LiHe₃⁸⁺ as a trapezoid: a lower bound from the local energy, built term by term

An electron moves around these fixed nuclei, with positions (x, y, z) in bohr:
  1: charge 3 at (−0.27, 0.31, 0)
  2: charge 2 at (−0.27, −0.69, 0)
  3: charge 2 at (0.6, 0.81, 0)
  4: charge 2 at (0.6, −1.19, 0)
E is the ground-state energy. In atomic units, without the constant repulsion between the nuclei, H = −∇²/2 + V, where V is the sum over the nuclei of −(charge)/(distance from the nucleus). Write Δ for ∇².
A variational calculation with many Gaussians gives E ≈ −9.86 (computed). The task is to prove a lower bound without a basis set.

Terms that are alike share a coefficient, and are written as sums:
  Σ is over all the nuclei
  Σ_A is over nucleus 1
  Σ_B is over nucleus 2
  Σ_C is over nucleus 3
  Σ_D is over nucleus 4
  Σ_K is over the pair (1, 2), 1.0 apart
  Σ_L is over the pair (1, 3), 1.0 apart
  Σ_M is over the pair (2, 4), 1.0 apart
  Σ_N is over the pair (3, 4), 2.0 apart
Inside a sum, a is the electron's distance from the first nucleus and b from the second. So |∇a| = 1 and Δa = 2/a, and c = ∇a·∇b is the cosine of the angle between the directions to the two nuclei. Also r² = x² + y² + z².

The local energy of φ = exp(−S) is
  W = Hφ/φ = V + ΔS/2 − |∇S|²/2.
For any state ψ, integration by parts gives ⟨ψ|H − W|ψ⟩ = ∫|∇ψ − ψ∇φ/φ|²/2 ≥ 0, so E ≥ inf W (Barta's inequality). Here S must be finite inside the region. It may have cusps, but no kink across a surface, which would add a delta function to W. W is concave in the coefficients of S, so optimizing them is a convex problem with one constraint for each configuration, and only a few constraints are active. Adding a multiple of f to S changes W at the rate Δf/2 − ∇S·∇f. It can raise the best bound by at most its coefficient times the sum of these rates, weighted by the active constraints' Lagrange multipliers. Limits are for ε → 0⁺. Where W diverges, the constraint is that its leading coefficient is not negative, and the rates are those of that coefficient. The rates use the printed coefficients. Multipliers and optimized values are only computed. The multipliers add up to 1, apart from those where W diverges, and negligible ones are left out. “Proved” means that W ≥ the bound was verified for all configurations by interval arithmetic on boxes, with 1/r as a coordinate far away, and with each pole bounded through its coefficient. Proved bounds are rounded down, and the gaps and their percentages come from the bounds and E as printed.

Start with S = α Σ_A(a) + β Σ_B(a) + γ Σ_C(a) + δ Σ_D(a), a product of orbitals on all the nuclei. W's poles at the nuclei must not be negative, so α ≥ 3, β ≥ 2, γ ≥ 2 and δ ≥ 2. But far away all the ∇a are parallel, so |∇S|² tends to at least 81, and the best bound is only −81/2. S needs each cusp only near its own nucleus.

Each new term comes from a scan of simple ones, with additive constants sized from the variational calculation. Every candidate in turn is added, with all the coefficients roughly optimized, and one is picked by how close its bound comes to the computed E, with a penalty for a long formula. The other candidates shown are sampled afterwards, favouring those that gain, but leaving out any that beat it or nearly tie. Pairs of the candidates shown are tried too, though some may be skipped. A pair is kept only if it looks clearly better than those tried that include the term picked and have no tiny coefficient. The search also tries dropping a term that it added earlier. These tries are reported only when they are adopted.

Round 1. About 380 candidates are tried for a term ηf, including these:
  f = Σ_K(a/(a + b)), Δf = Σ_K(2/(a(a + b)) − 2(2 + c)/(a + b)² − 2a/(b(a + b)²) + 4a(1 + c)/(a + b)³).
  f = ln(5 Σ_A(exp(−1.5a)) + Σ_B(exp(−1.5a)) + Σ_C(exp(−1.5a)) + Σ_D(exp(−1.5a))).
  f = Σ_N(1/(0.5 + ab)), Δf = Σ_N(−2a/(b(0.5 + ab)²) − 2b/(a(0.5 + ab)²) − 2c/(0.5 + ab)² + 2a²/(0.5 + ab)³ + 2b²/(0.5 + ab)³ + 4abc/(0.5 + ab)³).
  f = ln(Σ_A(exp(−1.5a)) + Σ_B(exp(−1.5a)) + Σ_C(exp(−1.5a)) + 0.7 Σ_D(exp(−1.5a))).
With all the coefficients optimized again:
  f | best η | bound
  Σ_K(a/(a + b)) | no gain (meaning under about 1% of what is left to gain)
  ln(5 Σ_A(exp(−1.5a)) + Σ_B(exp(−1.5a)) + Σ_C(exp(−1.5a)) + Σ_D(exp(−1.5a))) | −3.2 | −10.20
  Σ_N(1/(0.5 + ab)) | −0.94 | −29.21
  ln(Σ_A(exp(−1.5a)) + Σ_B(exp(−1.5a)) + Σ_C(exp(−1.5a)) + 0.7 Σ_D(exp(−1.5a))) | −2.1 | −10.65
Keep ln(5 Σ_A(exp(−1.5a)) + Σ_B(exp(−1.5a)) + Σ_C(exp(−1.5a)) + Σ_D(exp(−1.5a))), so that S = α Σ_A(a) + β Σ_B(a) + γ Σ_C(a) + δ Σ_D(a) + η ln(5 Σ_A(exp(−1.5a)) + Σ_B(exp(−1.5a)) + Σ_C(exp(−1.5a)) + Σ_D(exp(−1.5a))).
With η = −3.2, δ = −0.1, γ = 0.1, β = 0.22 and α = −1.3, E ≥ −10.22 is proved, which leaves a gap of 0.36 to the computed E.
At the optimum, the active constraints are:
  (1) (0.03, 0.16, 0.28), 0.44 from nucleus 1: multiplier 0.52
  (2) (−0.47, −0.73, 0.22), 0.30 from nucleus 2: multiplier 0.27
  (3) (−0.37, 0.45, 0), 0.17 from nucleus 1: multiplier 0.21

Round 2. About 380 candidates are tried for a term ζf, including these:
  f = ln(Σ_A(exp(−1.5a)) + 0.1 Σ_B(exp(−1.5a)) + Σ_C(exp(−1.5a)) + Σ_D(exp(−1.5a))).
  f = Σ_K(1/(a + b)), Δf = Σ_K(−2/(a(a + b)²) − 2/(b(a + b)²) + 4(1 + c)/(a + b)³).
  f = ln(Σ(1/(0.5 + a²))), for which, with m for the sum, ∇m = Σ((−2a/(0.5 + a²)²)∇a), Δm = Σ(8a²/(0.5 + a²)³ − 6/(0.5 + a²)²) and Δf = Δm/m − |∇m|²/m².
  f = x/(0.2 + r²), Δf = 8r²x/(0.2 + r²)³ − 10x/(0.2 + r²)².
  f = ln(Σ(exp(−2.5a))), for which, with m for the sum, ∇m = Σ((−2.5 exp(−2.5a))∇a), Δm = Σ((6.25 − 5/a) exp(−2.5a)) and Δf = Δm/m − |∇m|²/m².
  f = Σ_N((a − b)²/(a + b)²), Δf = Σ_N(4(a − b)/(a(a + b)²) − 4(a − b)/(b(a + b)²) + 4(1 − c)/(a + b)² − 4(a − b)²/(a(a + b)³) − 4(a − b)²/(b(a + b)³) + 12(1 + c)(a − b)²/(a + b)⁴).
With all the coefficients optimized again:
  f | rates at (1), (2), (3) | weighted sum | best ζ | bound
  ln(Σ_A(exp(−1.5a)) + 0.1 Σ_B(exp(−1.5a)) + Σ_C(exp(−1.5a)) + Σ_D(exp(−1.5a))) | 0.30, 1.9, −2.1 | 0.23 | 0.46 | −10.13
  Σ_K(1/(a + b)) | 0.73, 1.4, 1.4 | 1.1 | 0.12 | −10.09
  ln(Σ(1/(0.5 + a²))) | −0.0074, −0.046, −0.91 | −0.21 | −0.066 | −10.19
  x/(0.2 + r²) | −6.2, 0.52, 1.9 | −2.7 | −0.020 | −10.18
  ln(Σ(exp(−2.5a))) | 1.56, −0.0142, −4.01 | −0.035 | no gain
  Σ_N((a − b)²/(a + b)²) | 0.48, 0.089, −0.13 | 0.25 | 0.19 | −10.17
Keep Σ_K(1/(a + b)), so that S = α Σ_A(a) + β Σ_B(a) + γ Σ_C(a) + δ Σ_D(a) + η ln(5 Σ_A(exp(−1.5a)) + Σ_B(exp(−1.5a)) + Σ_C(exp(−1.5a)) + Σ_D(exp(−1.5a))) + ζ Σ_K(1/(a + b)).
With ζ = 0.12, η = −3.2, δ = −0.07, γ = 0.08, β = 0.28 and α = −1.22, E ≥ −10.11 is proved, which leaves a gap of 0.25.

Round 3. About 380 candidates are tried for a term κf, including these:
  f = Σ_A(ln(0.2 + a²)), Δf = Σ_A(6/(0.2 + a²) − 4a²/(0.2 + a²)²).
  f = Σ_D(√(0.5 + a²)), Δf = Σ_D(3/√(0.5 + a²) − a²/((0.5 + a²)√(0.5 + a²))).
  f = ln(5 Σ_A(exp(−6a)) + Σ_B(exp(−6a)) + Σ_C(exp(−6a)) + Σ_D(exp(−6a))).
  f = Σ_K((a − b)²/(a + b)²), Δf = Σ_K(4(a − b)/(a(a + b)²) − 4(a − b)/(b(a + b)²) + 4(1 − c)/(a + b)² − 4(a − b)²/(a(a + b)³) − 4(a − b)²/(b(a + b)³) + 12(1 + c)(a − b)²/(a + b)⁴).
  f = ln(Σ_A(exp(−1.5a)) + 0.03 Σ_B(exp(−1.5a)) + Σ_C(exp(−1.5a)) + Σ_D(exp(−1.5a))).
  f = Σ_M(ln(a² + b²)), Δf = Σ_M(12/(a² + b²) − 4a²/(a² + b²)² − 4b²/(a² + b²)² − 8abc/(a² + b²)²).
With all the coefficients optimized again:
  f | best κ | bound
  Σ_A(ln(0.2 + a²)) | −0.014 | −10.083
  Σ_D(√(0.5 + a²)) | 0.54 | −10.069
  ln(5 Σ_A(exp(−6a)) + Σ_B(exp(−6a)) + Σ_C(exp(−6a)) + Σ_D(exp(−6a))) | −0.019 | −10.058
  Σ_K((a − b)²/(a + b)²) | −0.013 | −10.079
  ln(Σ_A(exp(−1.5a)) + 0.03 Σ_B(exp(−1.5a)) + Σ_C(exp(−1.5a)) + Σ_D(exp(−1.5a))) | 0.29 | −10.046
  Σ_M(ln(a² + b²)) | −0.042 | −10.074
Keep ln(Σ_A(exp(−1.5a)) + 0.03 Σ_B(exp(−1.5a)) + Σ_C(exp(−1.5a)) + Σ_D(exp(−1.5a))), so that S = α Σ_A(a) + β Σ_B(a) + γ Σ_C(a) + δ Σ_D(a) + η ln(5 Σ_A(exp(−1.5a)) + Σ_B(exp(−1.5a)) + Σ_C(exp(−1.5a)) + Σ_D(exp(−1.5a))) + ζ Σ_K(1/(a + b)) + κ ln(Σ_A(exp(−1.5a)) + 0.03 Σ_B(exp(−1.5a)) + Σ_C(exp(−1.5a)) + Σ_D(exp(−1.5a))).
With κ = 0.3, ζ = 0.1, η = −3.5, δ = 0.02, γ = 0.13, β = 0.157 and α = −1.288, E ≥ −10.051 is proved, which leaves a gap of 0.19.
At the optimum, the active constraints are:
  (1) (0.08, 0.24, 0.41), 0.54 from nucleus 1: multiplier 0.55
  (2) (−0.47, 0.44, 0), 0.24 from nucleus 1: multiplier 0.13
  (3) (−0.35, 0.21, 0), 0.13 from nucleus 1: multiplier 0.13
  (4) (−0.34, −0.7, 0.34), 0.35 from nucleus 2: multiplier 0.11
  (5) (0.51, 1.03, 0), 0.24 from nucleus 3: multiplier 0.05
  (6) (−0.26, −0.51, 0), 0.18 from nucleus 2: multiplier 0.03

Round 4. About 380 candidates are tried for a term νf, including these:
  f = x²/(0.05 + r²), Δf = 2/(0.05 + r²) − 14x²/(0.05 + r²)² + 8r²x²/(0.05 + r²)³.
  f = Σ_L(ln(a + b)), Δf = Σ_L(2/(a(a + b)) + 2/(b(a + b)) − 2(1 + c)/(a + b)²).
  f = Σ_N((a − b)²/(a + b)²).
  f = x²/√(0.5 + r²), Δf = −7x²/((0.5 + r²)√(0.5 + r²)) + 3r²x²/((0.5 + r²)²√(0.5 + r²)) + 2/√(0.5 + r²).
  f = Σ_L(1/(a + b)), Δf = Σ_L(−2/(a(a + b)²) − 2/(b(a + b)²) + 4(1 + c)/(a + b)³).
With all the coefficients optimized again:
  f | rates at (1), (2), (3), (4), (5), (6) | weighted sum | best ν | bound
  x²/(0.05 + r²) | 2.6, −2.7, −11, 0.67, 0.84, 0.62 | −0.22 | no gain
  Σ_L(ln(a + b)) | −0.62, −1.2, 1.1, −1.1, −0.86, 0.51 | −0.50 | −0.068 | −10.024
  Σ_N((a − b)²/(a + b)²) | 0.33, 0.14, 0.74, 0.060, −0.87, 0.30 | 0.27 | 0.061 | −10.037
  x²/√(0.5 + r²) | 0.87, −2.0, −1.2, 0.31, 0.42, 0.69 | 0.14 | no gain
  Σ_L(1/(a + b)) | 0.81, 1.5, 0.13, 0.47, 1.3, −0.079 | 0.77 | 0.050 | −10.017
Keep Σ_L(1/(a + b)), so that S = α Σ_A(a) + β Σ_B(a) + γ Σ_C(a) + δ Σ_D(a) + η ln(5 Σ_A(exp(−1.5a)) + Σ_B(exp(−1.5a)) + Σ_C(exp(−1.5a)) + Σ_D(exp(−1.5a))) + ζ Σ_K(1/(a + b)) + κ ln(Σ_A(exp(−1.5a)) + 0.03 Σ_B(exp(−1.5a)) + Σ_C(exp(−1.5a)) + Σ_D(exp(−1.5a))) + ν Σ_L(1/(a + b)).
With ν = 0.05, κ = 0.4, ζ = 0.1, η = −3.72, δ = 0.06, γ = 0.15, β = 0.108 and α = −1.44, E ≥ −10.022 is proved, which leaves a gap of 0.16.
At the optimum, the active constraints with the largest multipliers are:
  (1) (−0.36, −0.7, 0.39), 0.40 from nucleus 2: multiplier 0.36
  (2) (0.1, 0.35, 0.36), 0.52 from nucleus 1: multiplier 0.33
  (3) (−0.33, 0.2, 0), 0.13 from nucleus 1: multiplier 0.12
  (4) (0.16, 0.43, 0), 0.45 from nucleus 1: multiplier 0.08

Round 5. About 380 candidates are tried for a term τf, including these:
  f = Σ_D(1/(0.2 + a²)), Δf = Σ_D(8a²/(0.2 + a²)³ − 6/(0.2 + a²)²).
  f = Σ_N((a − b)³), Δf = Σ_N(−6a²/b + 30a + 6b²/a − 30b − 12ac + 12bc).
  f = x²y²/(0.5 + r²)³, Δf = 2x²/(0.5 + r²)³ + 2y²/(0.5 + r²)³ − 66x²y²/(0.5 + r²)⁴ + 48r²x²y²/(0.5 + r²)⁵.
  f = 1/Σ(a), for which, with m for the sum, ∇m = Σ((1)∇a), Δm = Σ(2/a) and Δf = 2|∇m|²/m³ − Δm/m².
  f = ln(5 Σ_A(exp(−6a)) + Σ_B(exp(−6a)) + Σ_C(exp(−6a)) + Σ_D(exp(−6a))).
With all the coefficients optimized again:
  f | best τ | bound
  Σ_D(1/(0.2 + a²)) | 0.047 | −9.993
  Σ_N((a − b)³) | no gain
  x²y²/(0.5 + r²)³ | no gain
  1/Σ(a) | 0.16 | −10.012
  ln(5 Σ_A(exp(−6a)) + Σ_B(exp(−6a)) + Σ_C(exp(−6a)) + Σ_D(exp(−6a))) | −0.0094 | −10.007
Keep Σ_D(1/(0.2 + a²)), so that S = α Σ_A(a) + β Σ_B(a) + γ Σ_C(a) + δ Σ_D(a) + η ln(5 Σ_A(exp(−1.5a)) + Σ_B(exp(−1.5a)) + Σ_C(exp(−1.5a)) + Σ_D(exp(−1.5a))) + ζ Σ_K(1/(a + b)) + κ ln(Σ_A(exp(−1.5a)) + 0.03 Σ_B(exp(−1.5a)) + Σ_C(exp(−1.5a)) + Σ_D(exp(−1.5a))) + ν Σ_L(1/(a + b)) + τ Σ_D(1/(0.2 + a²)).
With τ = 0.05, ν = 0.065, κ = 0.36, ζ = 0.11, η = −3.66, δ = 0.06, γ = 0.158, β = 0.126 and α = −1.384, E ≥ −9.996 is proved, which leaves a gap of 0.14.

So far, S = −1.384 Σ_A(a) + 0.126 Σ_B(a) + 0.158 Σ_C(a) + 0.06 Σ_D(a) − 3.66 ln(5 Σ_A(exp(−1.5a)) + Σ_B(exp(−1.5a)) + Σ_C(exp(−1.5a)) + Σ_D(exp(−1.5a))) + 0.11 Σ_K(1/(a + b)) + 0.36 ln(Σ_A(exp(−1.5a)) + 0.03 Σ_B(exp(−1.5a)) + Σ_C(exp(−1.5a)) + Σ_D(exp(−1.5a))) + 0.065 Σ_L(1/(a + b)) + 0.05 Σ_D(1/(0.2 + a²))
gives E ≥ −9.996. The gap is 1.4% of the binding energy, −E.

The search went further. Those steps are left out, as each gained little or was not proved, but they did lead to a better bound. The best one proved is E ≥ −9.984, which leaves a gap of 0.12, and comes from
  S = −1.338 Σ_A(a) + 0.136 Σ_B(a) + 0.119 Σ_C(a) + 0.03 Σ_D(a) − 3.56 ln(5 Σ_A(exp(−1.5a)) + Σ_B(exp(−1.5a)) + Σ_C(exp(−1.5a)) + Σ_D(exp(−1.5a))) + 0.1 Σ_K(1/(a + b)) + 0.08 ln(Σ_A(exp(−1.5a)) + 0.03 Σ_B(exp(−1.5a)) + Σ_C(exp(−1.5a)) + Σ_D(exp(−1.5a))) + 0.08 Σ_L(1/(a + b)) + 0.07 Σ_D(1/(0.2 + a²)) + 0.1 ln(Σ_A(exp(−2.5a)) + 0.03 Σ_B(exp(−2.5a)) + Σ_C(exp(−2.5a)) + Σ_D(exp(−2.5a))).